The transverse-field Ising model on a ring of 9 with third-neighbour bonds, at Γ = 0.5

With Pauli matrices on 9 sites, H = C − Γ Σ Xᵢ and C = Σ J ZᵢZⱼ over 18 bonds:
J = 2 on 1–4, 2–3, 3–4, 5–6, 5–8, 6–7
J = 1 on 1–2, 1–7, 2–5, 2–8, 4–7, 7–8
J = −1 on 1–9, 3–6, 3–9, 4–5, 6–9, 8–9
Bound the lowest energy E₀.

Bounds are rounded outwards (lower ones down, upper ones up), and the values g(b) are rounded down before they are summed. Errors come from the printed bounds.

C is least, −20, in 2 configurations, such as {2,4,5,7} down, which frustrates 2–5, 4–7. So −20 − 9×0.5 = −24.5 ≤ E₀ ≤ −20. Give each site half of its bonds' energy, of size at most ½Σ|J|. Xᵢ anticommutes with that, so E₀ ≥ −√(0.5² + 2²) − 4×√(0.5² + 2.5²) − 4×√(0.5² + 3²) ≥ −24.426. That ignores frustration. Sharing out only 0.3C, and bounding the rest by C's minimum, E₀ ≥ −0.7×20 − √(0.5² + 0.6²) − 4×√(0.5² + 0.75²) − 4×√(0.5² + 0.9²) ≥ −22.505.

No off-diagonal element is positive, so E₀ ≥ min Hψ/ψ over configurations, for any ψ > 0 (Barta). Take ψ = r^(C/2) with r = 0.62. If flipping site i raises C by 2bᵢ, then Hψ/ψ = Σ g(bᵢ) with g(b) = −b/2 − 0.5×0.62ᵇ, which is at least −3.029 at b = 6, −2.546 at 5, −2.074 at 4, −1.62 at 3, −1.193 at 2, −0.81 at 1, −0.5 at 0, −0.307 at −1, −0.301 at −2, −0.598 at −3, −1.384 at −4, −2.958 at −5, −5.803 at −6. The worst configuration at each value of C:
C | configurations | down spins of the worst | Hψ/ψ
−20 | 2 | {2,4,5,7} | 2g(6) + 2g(5) + 3g(4) + 2g(3) ≥ −20.612
−14 | 4 | {2,4,5} | 2g(6) + 2g(4) + 3g(3) + g(2) + g(−3) ≥ −16.857
−12 | 10 | {2,4,7} | g(6) + 2g(5) + g(4) + g(3) + 2g(2) + g(1) + g(−4) ≥ −16.395
−10 | 16 | {1,2,4,5,7} | 2g(6) + g(5) + g(4) + g(2) + 2g(1) + g(0) + g(−5) ≥ −16.949
−8 | 24 | {2,3,4,5,7} | 2g(5) + 2g(4) + g(3) + g(2) + g(0) + g(−1) + g(−6) ≥ −18.663
−6 | 40 | {2,4} | g(6) + g(5) + 2g(4) + g(3) + g(−1) + g(−2) + g(−3) + g(−4) ≥ −13.933
−4 | 64 | {1,3,4,6,8} | g(5) + g(4) + 2g(3) + g(2) + g(0) + g(−1) + 2g(−4) ≥ −12.628
−2 | 68 | {2,5} | g(4) + 2g(3) + 3g(2) + g(−1) + g(−5) + g(−6) ≥ −17.961
0 | 68 | {2,3,4,7} | g(5) + g(3) + g(2) + 2g(1) + g(0) + g(−2) + g(−4) + g(−6) ≥ −14.967
2 | 72 | {1…5,7} | g(5) + 2g(4) + g(1) + g(0) + g(−3) + g(−4) + g(−5) + g(−6) ≥ −18.747
4 | 48 | {4} | 2g(4) + g(2) + g(1) + g(−2) + 2g(−3) + g(−5) + g(−6) ≥ −16.409
6 | 28 | {1,2,3,5,6,8} | g(3) + g(2) + g(1) + 2g(0) + g(−3) + g(−4) + g(−5) + g(−6) ≥ −15.366
8 | 20 | {1,3,4,7} | 2g(1) + 2g(0) + g(−1) + g(−2) + g(−3) + 2g(−6) ≥ −15.432
10 | 28 | {1,2,3,4,7} | 2g(1) + 2g(0) + g(−1) + g(−4) + g(−5) + 2g(−6) ≥ −18.875
12 | 18 | {1…5,7,8} | g(4) + g(0) + g(−1) + g(−2) + g(−4) + 3g(−5) + g(−6) ≥ −19.243
20 | 2 | {1…8} | 5g(−4) + 4g(−5) ≥ −18.752
So Barta's bound is E₀ ≥ −20.612.

The eigenvector certifies −20.26889 ≤ E₀ ≤ −20.26888. It has mean X ≈ 0.12, and weight ≈ 0.97 on the 2 minima of C. Optimized Barta and Rayleigh bounds, with sizes counted after symmetry, and errors from that upper end relative to the 0.26888 that it gains below −20:
  log ψ ∝ C (1 parameter): −20.588 (119%) and −20.169 (37%)
  a weight per bond (10 parameters): −20.303 (13%) and −20.243 (9.6%)
  + ZᵢZⱼ at distance 2 (20 parameters): −20.2755 (2.5%) and −20.2626 (2.3%)
  + any function of each bᵢ (34 parameters, 0.2 s): −20.26909 (0.078%) and −20.26875 (0.048%)
Minimizing ⟨H⟩ subject only to ⟨O†O⟩ ≥ 0 needs no enumeration. It gives −20.323 (20%; 65 moments) with O spanned by 1 and single Paulis, −20.323 (20%; 172 moments) with bond ZZ too and −20.26913 (0.093%; 1205 moments, 2 s) with all bond strings.

The two simple lower bounds at other fields, each retuned, with wC shared out among the sites and the rest bounded by C's minimum:
Γ | w | anticommutation ≥ | r | Barta ≥ | E₀ ≤
0.25 | 0.15 | −21.26 | 0.54 | −20.18 | −20.06
1 | 0.55 | −25.01 | 0.71 | −22.10 | −21.07
3 | 1 | −36.20 | 0.857 | −33.79 | −30.51
10 | 1 | −93.20 | 0.9515 | −92.29 | −90.90